# Completing a square for each off-diagonal term: 5 electrons in 4 orbitals of Cl···F···NH₂ with F 1.82 Å from Cl and 1.97 Å from N

The reacting complex Cl···F···NH₂, with F 1.82 Å from Cl and 1.97 Å from N, in a straight line. Its heavy atoms lie in the xy plane. We keep 5 electrons in 4 atom-centred combinations of ROHF/def2-SVP orbitals of the doublet, and freeze the other 30. They are 1 = p(F→Cl), 2 = p(Cl→F), 3 = pz(F), 4 = p(N). Only the Coulomb integrals (pp|qq) and the larger exchange integrals (pq|pq) are kept, and the mean field of the others is included in h. Off-diagonal elements of h that are smaller than 20 millihartree are dropped.

H = Σ h_pq E_pq + ½ Σ (pq|rs) (E_pq E_rs − δ_qr E_ps), where E_pq = a†_p↑ a_q↑ + a†_p↓ a_q↓. It is defined by these rounded integrals, in units of 10 millihartree, with h_pq = h_qp and (pq|rs) = (qp|rs) = (rs|pq). Any others are zero.
h11 = −326, h22 = −175, h33 = −313, h44 = −149, h12 = −21, h14 = −9
(11|11) = 99, (11|22) = 38, (11|33) = 84, (11|44) = 28, (22|22) = 57, (22|33) = 33, (22|44) = 16, (33|33) = 91, (33|44) = 27, (44|44) = 69
(13|13) = 5

Proved bounds are rounded outwards, the gaps between them come from the printed numbers, and a number after “at most” is rounded up. Means, estimates and other approximate numbers below are rounded one at a time, so a list of them can miss its exact total in the last digit, and one that shows as zero may just be small. The bounds and gains that are used to compare choices come from unrounded coefficients, so a proof with rounded ones can differ from them. Choices that are combined are tuned again together, so their gains do not simply add.

The aim is to bound the lowest energy E with three up and two down electrons from below, by using the Cauchy–Schwarz inequality to trade every term that moves electrons for terms that only count them.

## A trial state

H is small enough to diagonalize numerically, so we use the ground state and its energy to choose a short trial state, allowing up to nine configurations and 30 determinants in all. For an upper bound, mix these configurations, where |↑↓2↑⟩ means a†_1↑ a†_2↓ a†_3↑ a†_3↓ a†_4↑ acting on the vacuum, and so on:
φ1 = |↑↓2↑⟩ − |↓↑2↑⟩
φ2 = |202↑⟩
φ3 = |022↑⟩
φ4 = |2↑20⟩
φ5 = |↑220⟩
φ6 = |↑022⟩
φ7 = |0↑22⟩
φ8 = |220↑⟩
The determinant |↑↓2↑⟩ has the energy −326 − 175 − 2·313 − 149 + 91 + 38 + 2·84 + 28 + 2·33 + 16 + 2·27 − 5 = −820. By the Slater–Condon rules, the lower triangle of ⟨φi|H + 820|φj⟩ is
φ1: 0
φ2: −42, 19
φ3: −42, 0, 61
φ4: 9, 0, 0, 25
φ5: 0, 0, −9, 21, 37
φ6: 0, 9, 0, 0, 0, 57
φ7: 9, 0, 0, 0, 0, −21, 87
φ8: 0, 0, 5, 0, 0, 0, 0, 65
Take ψ = 50 φ1 + 44 φ2 + 24 φ3 − 11 φ4 + 7 φ5 − 6 φ6 − 5 φ7 − φ8. Then ⟨ψ|H + 820|ψ⟩ = −231460 and ⟨ψ|ψ⟩ = 7744, so E ≤ −820 − 231460/7744 ≤ −849.88.

## The terms to pay for

Write a1 = a_1↑ and b1 = a_1↓, x1 = a1†a1 and y1 = b1†b1 for their occupations, x1′ = 1 − x1, and so on. Let D be the part of H that is diagonal in these occupations. Measured from −820, D has the values
|↓↑2↑⟩ 0, |↑↓2↑⟩ 0, |↑↑2↓⟩ 0, |2↓↑↑⟩ 1, |2↑↓↑⟩ 1, |2↑↑↓⟩ 1, |202↑⟩ 19, |2↑20⟩ 25, |↑220⟩ 37, |22↑0⟩ 42, |↑2↑↓⟩ 47, |↓2↑↑⟩ 52, |↑2↓↑⟩ 52, |20↑2⟩ 54, |↑022⟩ 57, |022↑⟩ 61, |220↑⟩ 65, |↑↓↑2⟩ 69, |↓↑↑2⟩ 74, |↑↑↓2⟩ 74, |2↑02⟩ 83, |0↑22⟩ 87, |↑202⟩ 168, |02↑2⟩ 169

The amplitude of a single hop can depend on the other occupations. Wherever the hop can act, we can rewrite it by using x + x′ = 1 and the fixed numbers of electrons: the x′ add up to 1 and the y add up to 2. We choose the form whose pieces will be cheapest, which usually means factors that are rarely 1 in ψ:
a2†a1: −21 becomes −21 y2′ − 21 y2
b2†b1: −21 becomes −21 x1′ − 21 x2′ − 21 x3′ − 21 x4′
a4†a1: −9 becomes −9 y3′ − 9 y3
b4†b1: −9 becomes −9 y2′ − 9 y2

The rest of H is then Σ t (X + X†), with these terms.

| term | X | t | 2t ⟨X⟩ in ψ |
| --- | --- | --- | --- |
| 1 | a1†b3†b1a3 | 5 | 0.00 |
| 2 | a3†b3†b1a1 | 5 | −0.03 |
| 3 | y2a2†a1 | −21 | −6.51 |
| 4 | y2′a2†a1 | −21 | −12.09 |
| 5 | x1′b2†b1 | −21 | −6.51 |
| 6 | x2′b2†b1 | −21 | −11.93 |
| 7 | x3′b2†b1 | −21 | 0.00 |
| 8 | x4′b2†b1 | −21 | −0.42 |
| 9 | y3a4†a1 | −9 | −1.67 |
| 10 | y3′a4†a1 | −9 | 0.00 |
| 11 | y2b4†b1 | −9 | 0.00 |
| 12 | y2′b4†b1 | −9 | −1.19 |

## Choosing how to factor each term

If X = ±A†B, and α and β are positive with αβ ≥ t², then
α A†A + β B†B + t (X + X†) = (αA ± tB)†(αA ± tB)/α + (β − t²/α) B†B ≥ 0.
So the term can be traded for −α A†A − β B†B, which is diagonal. In a state where these two have the means p and q, the best ratio is α/β = q/p, and the trade costs 2|t| √(pq). We want the factoring with the smallest pq, among those with at most two fermion operators in each factor. To estimate p and q, use ψ, adding 0.001 to the probability of every determinant, without normalizing again, so that none is free.

Term 2, a3†b3†b1a1:
(b3a3)†(b1a1): ⟨x3y3⟩ ≈ 1.00887 and ⟨x1y1⟩ ≈ 0.27475, which costs about 5.26
−(b1†a3)†(b3†a1): ⟨x3y1′⟩ ≈ 0.4204 and ⟨x1y3′⟩ ≈ 0.0091, which costs about 0.62
(a1†a3)†(b3†b1): ⟨x1′x3⟩ ≈ 0.406 and ⟨y1y3′⟩ ≈ 0.008, which costs about 0.57
(b1†b3)†(a3†a1): ⟨y1′y3⟩ ≈ 0.4194 and ⟨x1x3′⟩ ≈ 0.0061, which costs about 0.51
−(a1†b3)†(a3†b1): ⟨x1′y3⟩ ≈ 0.40344 and ⟨x3′y1⟩ ≈ 0.00313, which costs about 0.36
(a1†b1†)†(a3†b3†): ⟨x1′y1′⟩ ≈ 0.081 and ⟨x3′y3′⟩ ≈ 0.003, which costs about 0.16
Take (a1†b1†)†(a3†b3†).

Term 4, y2′a2†a1:
(b2†a2)†(b2†a1): ⟨x2y2′⟩ ≈ 0.351 and ⟨x1y2′⟩ ≈ 0.279, which costs about 13.14
−(a1†b2†)†(a2†b2†): ⟨x1′y2′⟩ ≈ 0.3291 and ⟨x2′y2′⟩ ≈ 0.2576, which costs about 12.23
(y2′)†(a2†a1): ⟨y2′⟩ ≈ 0.6083 and ⟨x1x2′⟩ ≈ 0.5835, which costs about 25.02
(a1†a2)†(y2′): ⟨x1′x2⟩ ≈ 0.4064 and ⟨y2′⟩ ≈ 0.6083, which costs about 20.88
Take −(a1†b2†)†(a2†b2†).

Term 6, x2′b2†b1:
(a2†b2)†(a2†b1): ⟨x2′y2⟩ ≈ 0.326 and ⟨x2′y1⟩ ≈ 0.253, which costs about 12.06
−(a2†b1†)†(a2†b2†): ⟨x2′y1′⟩ ≈ 0.330 and ⟨x2′y2′⟩ ≈ 0.258, which costs about 12.26
(x2′)†(b2†b1): ⟨x2′⟩ ≈ 0.5835 and ⟨y1y2′⟩ ≈ 0.5965, which costs about 24.78
(b1†b2)†(x2′): ⟨y1′y2⟩ ≈ 0.412 and ⟨x2′⟩ ≈ 0.583, which costs about 20.58
Take (a2†b2)†(a2†b1).

Term 8, x4′b2†b1:
(a4†b2)†(a4†b1): ⟨x4′y2⟩ ≈ 0.009 and ⟨x4′y1⟩ ≈ 0.019, which costs about 0.55
−(a4†b1†)†(a4†b2†): ⟨x4′y1′⟩ ≈ 0.009 and ⟨x4′y2′⟩ ≈ 0.019, which costs about 0.55
(x4′)†(b2†b1): ⟨x4′⟩ ≈ 0.02795 and ⟨y1y2′⟩ ≈ 0.59646, which costs about 5.42
(b1†b2)†(x4′): ⟨y1′y2⟩ ≈ 0.41154 and ⟨x4′⟩ ≈ 0.02795, which costs about 4.50
Take (a4†b2)†(a4†b1).

Term 9, y3a4†a1:
(b3a4)†(b3a1): ⟨x4y3⟩ ≈ 0.9869 and ⟨x1y3⟩ ≈ 0.6084, which costs about 13.95
−(a1†b3)†(a4†b3): ⟨x1′y3⟩ ≈ 0.403 and ⟨x4′y3⟩ ≈ 0.025, which costs about 1.81
(y3)†(a4†a1): ⟨y3⟩ ≈ 1.012 and ⟨x1x4′⟩ ≈ 0.028, which costs about 3.03
(a1†a4)†(y3): ⟨x1′x4⟩ ≈ 0.406 and ⟨y3⟩ ≈ 1.012, which costs about 11.54
Take −(a1†b3)†(a4†b3).

## Balancing the squares

Factor the other terms by the same rule. The bound will be the lowest value of what is left of D, so no determinant may be lowered too far. Each proof is tuned with a small margin for rounding and a slight preference for small α and β, which can lower its bound a little. With the ratios that suit ψ, |↑↑2↓⟩ would be left at about −99.8. Shifting the ratios numerically, to make the lowest value as high as possible, gives these.

| term | t | X | α A†A | β B†B | slack in ψ |
| --- | --- | --- | --- | --- | --- |
| 1 | 5 | (a3†b1†)†(a1†b3†) | 75 x3′y1′ | 0.34 x1′y3′ | 0.00 |
| 2 | 5 | (a1†b1†)†(a3†b3†) | 5 x1′y1′ | 5 x3′y3′ | 0.36 |
| 3 | −21 | −(a1†b2)†(a2†b2) | 54.4 x1′y2 | 8.11 x2′y2 | 0.16 |
| 4 | −21 | −(a1†b2†)†(a2†b2†) | 12.19 x1′y2′ | 36.2 x2′y2′ | 1.10 |
| 5 | −21 | (a1†b2)†(a1†b1) | 21 x1′y2 | 21 x1′y1 | 1.83 |
| 6 | −21 | (a2†b2)†(a2†b1) | 21 x2′y2 | 21 x2′y1 | 0.10 |
| 7 | −21 | −(a3†b1†)†(a3†b2†) | 21 x3′y1′ | 21 x3′y2′ | 0.00 |
| 8 | −21 | (a4†b2)†(a4†b1) | 13.79 x4′y2 | 32 x4′y1 | 0.17 |
| 9 | −9 | −(a1†b3)†(a4†b3) | 5.16 x1′y3 | 15.7 x4′y3 | 0.74 |
| 10 | −9 | −(a1†b3†)†(a4†b3†) | 4.2 x1′y3′ | 19.3 x4′y3′ | 0.00 |
| 11 | −9 | −(b4b2)†(b2b1) | 64.1 y2y4 | 1.27 y1y2 | 0.00 |
| 12 | −9 | (b1†b2†)†(b2†b4†) | 6.75 y1′y2′ | 12 y2′y4′ | 5.92 |

What is left of D is
|↓↑2↑⟩ −50.35, |↑↓2↑⟩ −29.11, |↑↑2↓⟩ −22.45, |2↓↑↑⟩ −50.38, |2↑↓↑⟩ −32, |2↑↑↓⟩ −50.3, |202↑⟩ −50.2, |2↑20⟩ −34.7, |↑220⟩ 7.51, |22↑0⟩ −24.36, |↑2↑↓⟩ −50.19, |↓2↑↑⟩ −50.21, |↑2↓↑⟩ −44, |20↑2⟩ −3.2, |↑022⟩ 14.05, |022↑⟩ −24.56, |220↑⟩ 58.73, |↑↓↑2⟩ −24.21, |↓↑↑2⟩ 36.27, |↑↑↓2⟩ −49.75, |2↑02⟩ 57, |0↑22⟩ 57.9, |↑202⟩ 2.9, |02↑2⟩ 19.96
Its lowest value gives E ≥ −820 − 50.38 = −870.38. That is at most 20.50 below the upper bound. The slacks in the table account for 10.38, and determinants that are left above the lowest for 10.12.

## Looking for better squares

No ratios can do much better with these squares, because they can't rule out a mixture of determinants with about these probabilities, in which the terms lower the energy by as much as the squares allow:
|↓↑2↑⟩ 0.00015, |2↓↑↑⟩ 0.847, |2↑↑↓⟩ 0.0082, |202↑⟩ 0.000057, |2↑20⟩ 0.000014, |↑2↑↓⟩ 0.019, |↓2↑↑⟩ 0.125, |↑↑↓2⟩ 0.00054
These are rounded, and any under 0.000001 are left out, so they may not add up to exactly 1.

A new square can help only if it rules that mixture out.
- Another factoring can help only if its pq is smaller for the mixture.
- Putting 1 = a†a + aa† between A† and B, for any spin orbital, gives factors with one more fermion operator, which lower fewer determinants.
- A square of two products lets its term lower the energy, whatever its sign in ψ. If the term doesn't really lower the energy, add a third product that cancels the other two on ψ. Its cross terms change other terms' coefficients.

For each term, we scan all the other factorings, and all the ways to insert 1 just once in its present factoring, to find which cost least for the mixture. We also scan the terms' factors for a third product that cancels well. The candidates are the most promising few of each kind, judged by their costs and by the terms' signs in ψ.

With the best unrounded ratios, the squares so far give about −870.34. Here are the candidates that the scan picks, with costs from the unrounded probabilities, and each with the rise from that when all the ratios are balanced again (computed, not proved).
1. Factor some of term 5 as −(a1†b1†)†(a1†b2†). Its cost for the mixture goes from 5.27 to 0.00. Rise: 3.30.
2. Insert y1 + y1′ in term 5, for (a1†b1†b2)†(y1a1†). Its cost for the mixture goes from 5.27 to 0.00. Rise: 2.44.
3. Factor some of term 6 as −(a2†b1†)†(a2†b2†). Its cost for the mixture goes from 35.56 to 0.00. Rise: 14.88.
4. Insert y1 + y1′ in term 6, for (a2†b1†b2)†(y1a2†). Its cost for the mixture goes from 35.56 to 0.00. Rise: 14.73.
5. Insert x4 + x4′ in term 11, for −(b4b2a4)†(b2b1a4) − (a4†b4b2)†(a4†b2b1). Its cost for the mixture goes from 2.45 to 0.00. Rise: 0.62.
We add them in turn, largest rise first, and keep up to four that each gain more than 0.03 plus 6% of the gap to the upper bound, both alone and on top of those already kept. If together they close less than 15% of that gap, we keep none.
Take candidates 1 and 3, for a bound of about −853.76. The other large rises overlap with these.

What can't be ruled out now is a mixture of determinants with about these probabilities, in which the terms lower the energy by as much as the squares allow:
|↓↑2↑⟩ 0.383, |↑↓2↑⟩ 0.195, |↑↑2↓⟩ 0.147, |2↑↑↓⟩ 0.0000012, |202↑⟩ 0.213, |↑2↑↓⟩ 0.0000030, |022↑⟩ 0.062, |220↑⟩ 0.00016
These are rounded, and any under 0.000001 are left out, so they may not add up to exactly 1.

With the best unrounded ratios, the squares so far give about −853.76. Here are the candidates that the scan picks, with costs from the unrounded probabilities, and each with the rise from that when all the ratios are balanced again (computed, not proved).
1. Factor some of term 1 as −(a3†b3)†(a1†b1). Its cost for the mixture goes from 0.00 to 0.00. Rise: 0.00.
2. Insert y4 + y4′ in term 9, for −(a1†b4b3)†(a4†b4b3) − (a1†b4†b3)†(a4†b4†b3). Its cost for the mixture goes from 4.60 to 0.00. Rise: 2.66.
3. Insert x3 + x3′ in term 11, for −(b4b2a3)†(b2b1a3) − (a3†b4b2)†(a3†b2b1). Its cost for the mixture goes from 0.00 to 0.00. Rise: 0.00.
4. Factor some of term 12 as (b2†b4)†(b2†b1). Its cost for the mixture goes from 5.33 to 5.33. Rise: 0.00.
5. Insert x4 + x4′ in term 12, for (b1†b2†a4)†(b2†b4†a4) + (a4†b1†b2†)†(a4†b2†b4†). Its cost for the mixture goes from 5.33 to 0.00. Rise: 2.67.
Take candidates 2 and 5, for a bound of about −850.67.

We allow only two rounds, so we stop here.

## The improved proof

| term | t | X | α A†A | β B†B | slack in ψ |
| --- | --- | --- | --- | --- | --- |
| 1 | 5 | (a3†b1†)†(a1†b3†) | 10.2 x3′y1′ | 2.46 x1′y3′ | 0.00 |
| 2 | 5 | (a1†b1†)†(a3†b3†) | 0.27 x1′y1′ | 93 x3′y3′ | 0.00 |
| 3 | −21 | −(a1†b2)†(a2†b2) | 41.5 x1′y2 | 10.63 x2′y2 | 0.01 |
| 4 | −21 | −(a1†b2†)†(a2†b2†) | 17.23 x1′y2′ | 25.6 x2′y2′ | 0.04 |
| 5 | −6.7 | (a1†b2)†(a1†b1) | 15.1 x1′y2 | 2.98 x1′y1 | 0.01 |
| 5 | −14.3 | −(a1†b1†)†(a1†b2†) | 32.3 x1′y1′ | 6.34 x1′y2′ | 0.14 |
| 6 | −9.6 | (a2†b2)†(a2†b1) | 9.22 x2′y2 | 10 x2′y1 | 0.02 |
| 6 | −11.4 | −(a2†b1†)†(a2†b2†) | 10.93 x2′y1′ | 11.9 x2′y2′ | 0.13 |
| 7 | −21 | −(a3†b1†)†(a3†b2†) | 22.2 x3′y1′ | 19.87 x3′y2′ | 0.00 |
| 8 | −21 | (a4†b2)†(a4†b1) | 29.7 x4′y2 | 14.85 x4′y1 | 0.00 |
| 9 | −9 | −(a1†b4b3)†(a4†b4b3) | 22.1 x1′y3y4 | 3.67 x4′y3y4 | 0.07 |
| 9 | −9 | −(a1†b4†b3)†(a4†b4†b3) | 2.15 x1′y3y4′ | 37.8 x4′y3y4′ | 0.01 |
| 10 | −9 | −(a1†b3†)†(a4†b3†) | 18.5 x1′y3′ | 4.38 x4′y3′ | 0.00 |
| 11 | −9 | −(b4b2)†(b2b1) | 43.4 y2y4 | 1.87 y1y2 | 0.00 |
| 12 | −9 | (b1†b2†a4)†(b2†b4†a4) | 39 x4y1′y2′ | 2.08 x4y2′y4′ | 0.30 |
| 12 | −9 | (a4†b1†b2†)†(a4†b2†b4†) | 27 x4′y1′y2′ | 3 x4′y2′y4′ | 0.05 |

What is left of D is
|↓↑2↑⟩ −30.78, |↑↓2↑⟩ −30.78, |↑↑2↓⟩ −30.67, |2↓↑↑⟩ −30.72, |2↑↓↑⟩ −20.95, |2↑↑↓⟩ −18.23, |202↑⟩ −30.58, |2↑20⟩ −30.65, |↑220⟩ −30.5, |22↑0⟩ −8.8, |↑2↑↓⟩ −30.48, |↓2↑↑⟩ −30.41, |↑2↓↑⟩ 19.6, |20↑2⟩ 6.5, |↑022⟩ −30.43, |022↑⟩ −30.32, |220↑⟩ −29.87, |↑↓↑2⟩ −5.18, |↓↑↑2⟩ 26.49, |↑↑↓2⟩ −17.27, |2↑02⟩ −29.87, |0↑22⟩ −30.24, |↑202⟩ −0.8, |02↑2⟩ 15.47
Its lowest value gives E ≥ −820 − 30.78 = −850.78. That is at most 0.90 below the upper bound. The slacks in the table account for 0.78, and determinants that are left above the lowest for 0.09. Rounding accounts for the remaining 0.03.

## Result

So −850.78 ≤ E ≤ −849.88 is proved for this Hamiltonian. The window is 0.90 wide (about 9.0 millihartree), against the 29.88 by which the upper bound lies below the lowest determinant. Diagonalizing in floating point gives E ≈ −850.04, which isn't part of the proof.